Pair binding on a Möbius ladder with 3 rungs in the repulsive Hubbard model, over a range of U

The six sites have one orbital each, and the nine bonds are 1–2–3–4–5–6, 1–4, 1–6, 2–5 and 3–6. The Hamiltonian is H = −t Σ hᵢⱼ + U Σ nᵢ↑nᵢ↓, where hᵢⱼ = Σσ (c†ᵢσ cⱼσ + h.c.) hops along a bond. Here t = 1, so energies are in units of t.

E(N) is the lowest energy of this finite model with N electrons, and Δ = E(6) + E(4) − 2E(5) is negative when a pair binds. What is its sign throughout 4 ≤ U ≤ 8?

Lower bounds are rounded down, intervals where Δ's sign is proved are rounded inwards, and those that contain a change of sign outwards. Percentages come from the printed intervals.

The one-electron levels are ±3 and 0 (four times), so five free electrons leave an open shell, with three in the four orbitals at 0. Values on a grid prove nothing in between, but each E is a minimum of functions linear in U, and so is concave. It therefore lies above the chord through any two lower bounds, between their points, and below the straight line ⟨H(U)⟩ of any one trial state, whose slope is that state's number of doubly occupied sites. The lower bounds below come from verified Cholesky factorizations (the numbers of multiplets are 225 for N = 4, 300 for N = 5 and 400 for N = 6; 0.6 s in all), and the lines from the lowest state at each point, rounded upwards.

U | E(4) ≥ | line above E(4) | E(5) ≥ | line above E(5) | E(6) ≥ | line above E(6)
4 | −4.7915 | −5.4922 + 0.1752U | −4.1952 | −5.3554 + 0.2901U | −3.6347 | −5.2554 + 0.4053U
5 | −4.6366 | −5.2621 + 0.1252U | −3.9325 | −5.1191 + 0.2374U | −3.2621 | −4.9717 + 0.342U
6 | −4.5258 | −5.1138 + 0.0981U | −3.7169 | −4.8896 + 0.1955U | −2.9470 | −4.6875 + 0.2902U
6.6 | −4.4708 | −5.0351 + 0.0856U | −3.6191 | −4.5235 + 0.1371U | −2.7810 | −4.5206 + 0.2636U
7 | −4.4381 | −4.9867 + 0.0784U | −3.5670 | −4.4358 + 0.1242U | −2.6788 | −4.4117 + 0.2476U
8 | −4.3673 | −4.8781 + 0.0639U | −3.4565 | −4.2421 + 0.0983U | −2.4493 | −4.1498 + 0.2126U

The lines above E(5) from U = 7 and 8 meet at U ≈ 7.4788, at a height of −3.5069. The rival chord, under the mean of E(4) and E(6), is at −3.4866 there and clears both ends too, so Δ > 0 on that whole interval. Between U = 6.6 and 7, the chord under E(5) minus the line −4.77785 + 0.1746U above the mean of E(4) and E(6) goes from 0.00639 to −0.01135, which gives Δ < 0 from 6.6 up to 6.74. Between U = 7 and 6.6, the chord under the mean of E(4) and E(6) minus the line −4.4358 + 0.1242U above E(5) goes from 0.00795 to −0.00982, which gives Δ > 0 from 7 down to 6.83. The points were chosen one at a time, each near the middle of a long stretch that was still open. Using every interval's chords and the lines from its two ends, they decide this much:

point added | proved | share of the range left open
4 and 8 | Δ < 0 on (4, 4.16); Δ > 0 on (7.54, 8) | 85%
6 | Δ < 0 on (4, 4.34) and (5.59, 6.29); Δ > 0 on (7.28, 8) | 56%
5 | Δ < 0 on (4, 6.29); Δ > 0 on (7.28, 8) | 25%
7 | Δ < 0 on (4, 6.42); Δ > 0 on (6.86, 8) | 11%
6.6 | Δ < 0 on (4, 6.74); Δ > 0 on (6.83, 8) | 2.3%

Δ changes sign somewhere in 6.74 ≤ U ≤ 6.83. Repulsion alone thus binds a pair here: at U = 6, two copies of the cluster gain at least 0.0377 (in units of t) by holding 4 and 6 electrons instead of 5 each.